Ising model on the ABC-stacked kagome lattice, with J₁, J₂, J₃, J₃′ and J₄

The infinite ABC-stacked kagome lattice has sites (3,0,0), (1,1,0), (0,1,1), repeated with periods (2,0,1), (0,2,−1) and (−2,2,1), with metric R² = x² + xy + y² + 4z². Each site has a spin σ = ±1, and H = Σ J σᵢσⱼ, counting each pair once, with couplings labelled by symmetry class.

class | R² | example | pairs per site
1 | 3 | (3,0,0) to (1,1,0) | 2
2 | 5 | (1,1,0) to (0,1,1) | 2
3 | 8 | (−2,1,0) to (0,1,1) | 2
3′ | 8 | (0,3,0) to (0,1,1) | 1
4 | 9 | (3,0,0) to (0,3,0) | 2

Bound the ground-state energy per site, E₀, for (J₁, J₂, J₃, J₃′, J₄) = (6, −3, 2, −2, 2), (10, 6, 1, 1, 5), (8, 1, −6, 4, −3) and (20, −9, −10, 10, 4).

With spatial averages C = ⟨σᵢσⱼ⟩, the energy per site is E = 2J₁C₁ + 2J₂C₂ + 2J₃C₃ + J₃′C₃′ + 2J₄C₄. An inequality that holds in every state of a small cluster can be averaged over all the cluster's symmetry images. That makes it a linear constraint on these moments in any configuration, periodic or not. Below, a, b, c, … are the values on a cluster's sites, in order, and brackets give the classes of their pairs. Each step adds a constraint that the last optimum violates, and minimizes E again. The steps were picked from a wider search, with the final certificate known.

For (6, −3, 2, −2, 2), E = 12C₁ − 6C₂ + 4C₃ − 2C₃′ + 4C₄. Term by term, E ≥ −28 at the moments (C₁, C₂, C₃, C₃′, C₄) = (−1, 1, −1, 1, −1).
On the equilateral triangle a (2,−1,0), b (3,0,0), c (1,1,0) [all pairs in class 1], ⟨(a+b+c)²⟩ = 3 + 6C₁ ≥ 1, as the sum is odd, so L₁ = 1 + 3C₁ ≥ 0. It was −2 at the last optimum; now linear programming gives E ≥ −20 at (−1/3, 1, −1, 1, −1).
On the triangle a (1,1,0), b (0,1,1), c (1,2,1) [bc in class 1; ab, ac in 2], (b+c−a)² ≥ 1 gives L₂ = 1 + C₁ − 2C₂ ≥ 0. It was −4/3; now E ≥ −16 at (−1/3, 1/3, −1, 1, −1).
On (−2,1,0), (1,1,0), (0,1,1) [bc in 2; ac in 3; ab in 4], (a+b+c)² ≥ 1 gives L₃ = 1 + C₂ + C₃ + C₄ ≥ 0. It was −2/3; now E ≥ −40/3 at (−1/3, 1/3, −1, 1, −1/3).
On (1,1,0), (0,3,0), (0,1,1) [ab in 1; ac in 2; bc in 3′], (a+b−c)² ≥ 1 gives L₄ = 1 + C₁ − C₂ − C₃′ ≥ 0. It was −2/3; now E ≥ −12 at (−1/3, 1/3, −1, 1/3, −1/3).
On a (1,1,0), b (−1,2,0), c (0,3,0), d (0,1,1), e (1,2,1) [ab, ac, bc, de in 1; ad, ae, bd, ce in 2; be, cd in 3′], ⟨(a+b+c−d−e)²⟩ = 5 + 8C₁ − 8C₂ − 4C₃′ ≥ 1, so L₅ = 1 + 2C₁ − 2C₂ − C₃′ ≥ 0. It was −2/3; now E ≥ −32/3 at (−1/3, 1/3, −1, −1/3, −1/3).
The certificate is E + 32/3 = (5/3)L₁ + 3L₂ + 4L₃ + 2L₅, in which no term is negative. From above, a search of periodic cells suggests σ = −1 only at (1,1,0), (−1,0,1), (0,1,1), (1,0,2), (1,3,2), (0,3,3), with periods (−2,4,0), (2,0,−2), (4,0,2) (12-site cell). Per cell 16 of 24, 8 of 24, 24 of 24, 8 of 12 and 16 of 24 pairs are antiparallel, which matches the optimum, so E₀ = −32/3.
Relative to the ordering energy (a uniformly random configuration’s energy minus this one’s), 32/3, the gap went 163%, 88%, 50%, 25%, 13%, 0, and dropping one constraint reopens it to 31% (L₁), 19% (L₂), 25% (L₃) or 13% (L₅). The simpler choice of σ = −1 only where x + y + z ≡ 0 mod 2 (6-site cell) has moments (−1/3, 1/3, −1, −1, −1/3), so the certificate's nonzero term is L₅ = 2/3, and it lies 2·(2/3) = 4/3 above the lower bound.

For (10, 6, 1, 1, 5), E = 20C₁ + 12C₂ + 2C₃ + C₃′ + 10C₄. With L₁ to L₅, E ≥ −83/3 at (−1/3, −1, 1, −1, −1).
On the sites of L₂, (a+b+c)² ≥ 1 gives L₆ = 1 + C₁ + 2C₂ ≥ 0. It was −4/3; now E ≥ −21 at (−1/3, −1/3, 1/3, −1, −1).
On (1,−2,0), (−2,1,0), (1,1,0) [all pairs in class 4], (a+b+c)² ≥ 1 gives L₇ = 1 + 3C₄ ≥ 0. It was −2; now E ≥ −47/3 at (−1/3, −1/3, −1/3, −1, −1/3).
On the sites of L₄, (a+b+c)² ≥ 1 gives L₈ = 1 + C₁ + C₂ + C₃′ ≥ 0. It was −2/3; now E ≥ −15 at (−1/3, −1/3, −1/3, −1/3, −1/3).
On the sites of L₅, ⟨(a+b+c+d+e)²⟩ = 5 + 8C₁ + 8C₂ + 4C₃′ ≥ 1, so L₉ = 1 + 2C₁ + 2C₂ + C₃′ ≥ 0. It was −2/3; now E ≥ −43/3 at (−1/3, −1/3, −1/3, 1/3, −1/3).
On (3,0,0), (0,3,0), (0,1,1) [bc in 3′; ab in 4; ac in a further class 5, with R² = 11], (a+b−c)² ≥ 1 gives 1 − C₃′ + C₄ − C₅ ≥ 0. On a (3,0,0), b (1,1,0), c (0,1,1), d (3,1,1), e (1,2,1) [ab, ce, de in 1; ad, bc, be in 2; ae, bd in 3; cd in 4; ac in 5], ⟨(a+b+c+d+e)²⟩ = 5 + 6C₁ + 6C₂ + 4C₃ + 2C₄ + 2C₅ ≥ 1, so 2 + 3C₁ + 3C₂ + 2C₃ + C₄ + C₅ ≥ 0. Adding these two cancels C₅ and leaves L₁₀ = 3 + 3C₁ + 3C₂ + 2C₃ − C₃′ + 2C₄ ≥ 0. It was −2/3; now E ≥ −41/3 at (−1/3, −1/3, 0, 1/3, −1/3).
The certificate is E + 41/3 = (7/2)L₁ + (5/2)L₆ + (8/3)L₇ + 2L₉ + L₁₀. Take σ = −1 only where 2x − 3y + 4z ≡ 0, 1, 3, 5, 6, 8, 11, 14 mod 16 (24-site cell). Per cell 32 of 48, 32 of 48, 24 of 48, 8 of 24 and 32 of 48 pairs are antiparallel, which matches the optimum, so E₀ = −41/3.
Relative to the ordering energy, 41/3, the gap went 102%, 54%, 15%, 9.8%, 4.9%, 0, and dropping one constraint reopens it to 13% (L₁), 12% (L₆), 39% (L₇), 9.8% (L₉) or 4.9% (L₁₀). For general couplings the multipliers are (4J₁ − 2J₂ − 5J₃ − 2J₃′)/6 on L₁, (2J₂ − 5J₃ − 2J₃′)/2 on L₆, (2J₄ − 2J₃)/3 on L₇, J₃ + J₃′ on L₉ and J₃ on L₁₀. Varying J₄ alone, the proof holds for J₄ ≥ 1.

For (8, 1, −6, 4, −3), E = 16C₁ + 2C₂ − 12C₃ + 4C₃′ − 6C₄. With L₁ to L₁₀, E ≥ −80/3 at (−1/3, 1/3, 1, −1, 1).
On the sites of L₃, (b+c−a)² ≥ 1 gives L₁₁ = 1 + C₂ − C₃ − C₄ ≥ 0. It was −2/3; now E ≥ −68/3 at (−1/3, 1/3, 1, −1, 1/3).
On (2,−1,0), (1,1,0), (0,1,1) [ab in 1; bc in 2; ac in 3], (a+b−c)² ≥ 1 gives L₁₂ = 1 + C₁ − C₂ − C₃ ≥ 0. It was −2/3; now E ≥ −56/3 at (−1/3, 1/3, 1/3, −1, 1).
On the parallelogram a (3,0,0), b (3,−2,1), c (0,1,1), d (0,3,0) [ab in 3; cd in 3′; bc, da in 4], one of a = b, b = c, c ≠ d, d = a must fail. Their failure rates obey (1 − C₃)/2 + 2(1 − C₄)/2 + (1 + C₃′)/2 ≥ 1, or L₁₃ = 2 − C₃ + C₃′ − 2C₄ ≥ 0. It was −4/3; now E ≥ −256/15 at (−1/3, 1/15, 3/5, −7/15, 7/15).
On (1,−2,0), (1,1,0), (−1,0,1) [ac in 3; ab in 4; bc in 5], (b+c−a)² ≥ 1 gives 1 − C₃ − C₄ + C₅ ≥ 0. On a (2,−1,0), b (3,0,0), c (1,1,0), d (0,1,1), e (1,2,1) [ab, ac, bc, de in 1; cd, ce in 2; ad, be in 3; ae, bd in 5], ⟨(a+b+c−d−e)²⟩ = 5 + 8C₁ − 4C₂ − 4C₃ − 4C₅ ≥ 1, so 1 + 2C₁ − C₂ − C₃ − C₅ ≥ 0. Adding these two cancels C₅ and leaves L₁₄ = 2 + 2C₁ − C₂ − 2C₃ − C₄ ≥ 0. It was −2/5; now E ≥ −16 at (0, 0, 1, −1, 0).
The certificate is E + 16 = (10/3)L₉ + 2L₁₁ + 4L₁₂ + (2/3)L₁₃ + (8/3)L₁₄. Take σ = −1 only at (2,−1,0), (3,0,0), (1,1,0), (3,3,0), (3,−2,1), (1,−1,1), (0,1,1), (3,1,1), (1,2,1), (1,0,2), (2,1,2), (0,3,3), with periods (4,0,2), (0,4,−2), (−4,4,2) (24-site cell). Per cell 24 of 48, 24 of 48, 0 of 48, 24 of 24 and 24 of 48 pairs are antiparallel, which matches the optimum, so E₀ = −16.
Relative to the ordering energy, 16, the gap went 67%, 42%, 17%, 6.7%, 0, and dropping one constraint reopens it to 8.3% (L₉) or 6.7% (L₁₄). Dropping just L₁₁, L₁₂ or L₁₃ costs nothing. As C₂ = (1/6)L₉ + (1/2)L₁₁ − (1/6)L₁₃ − (1/6)L₁₄, any configuration within ε of E₀ has −(1/4)ε ≤ C₂ ≤ (1/4)ε.

For (20, −9, −10, 10, 4), E = 40C₁ − 18C₂ − 20C₃ + 10C₃′ + 8C₄. With L₁ to L₁₄, E ≥ −116/3 at (−1/3, 1/3, 1/3, −1, −1/3).
On a (3,0,0), b (1,1,0), c (0,3,0), d (0,1,1), e (3,1,1), f (1,2,1) [ab, bc, df, ef in 1; ae, bd, bf, cf in 2; af, be in 3; cd in 3′; ac, de in 4; ad, ce in 5], ⟨(c+2d+2e+f−a−b)²⟩ = 12 + 8C₁ − 8C₂ − 6C₃ + 4C₃′ + 6C₄, so L₁₅ = 6 + 4C₁ − 4C₂ − 3C₃ + 2C₃′ + 3C₄ ≥ 0. It was −2/3; now E ≥ −332/9 at (−1/3, 1/3, 1/3, −1, −1/9).
On (3,0,0), (0,3,0), (0,1,1) [bc in 3′; ab in 4; ac in 5], (a+b+c)² ≥ 1 gives 1 + C₃′ + C₄ + C₅ ≥ 0. On a (3,0,0), b (1,1,0), c (0,1,1), d (3,1,1), e (1,2,1) [ab, ce, de in 1; ad, bc, be in 2; ae, bd in 3; cd in 4; ac in 5], ⟨(c+d+e−a−b)²⟩ = 5 + 6C₁ − 6C₂ − 4C₃ + 2C₄ − 2C₅ ≥ 1, so 2 + 3C₁ − 3C₂ − 2C₃ + C₄ − C₅ ≥ 0. Adding these two cancels C₅ and leaves L₁₆ = 3 + 3C₁ − 3C₂ − 2C₃ + C₃′ + 2C₄ ≥ 0. It was −8/9; now E ≥ −100/3 at (−1/3, 1/3, 1/3, −1, 1/3).
The certificate is E + 100/3 = (10/3)L₁ + (16/7)L₉ + (8/7)L₁₃ + (20/7)L₁₄ + (46/7)L₁₆. Take σ = −1 only at (1,1,0), (0,1,1), (1,2,1), (1,0,2), (1,1,3), (0,1,4), with periods (−2,4,0), (2,0,−2), (4,0,2) (12-site cell). Per cell 16 of 24, 8 of 24, 8 of 24, 12 of 12 and 8 of 24 pairs are antiparallel, which matches the optimum, so E₀ = −100/3.
Relative to the ordering energy, 100/3, the gap went 16%, 11%, 0, and dropping one constraint reopens it to 0.50% (L₁) or 11% (L₁₆). Dropping just L₉, L₁₃ or L₁₄ costs nothing. For general couplings the multipliers are (2J₁ − 2J₂ + 4J₃ − 2J₄)/3 on L₁, (18J₂ − 14J₃ + 3J₃′ + 10J₄)/21 on L₉, (14J₃ + 12J₃′ − 12J₂ − 16J₄)/21 on L₁₃, (12J₂ − 28J₃ − 12J₃′ + 2J₄)/21 on L₁₄ and (2J₃′ + 2J₄ − 2J₂)/7 on L₁₆. Varying J₄ alone, the proof holds for −4/5 ≤ J₄ ≤ 11/2.

The searches whose results were kept took 1 s.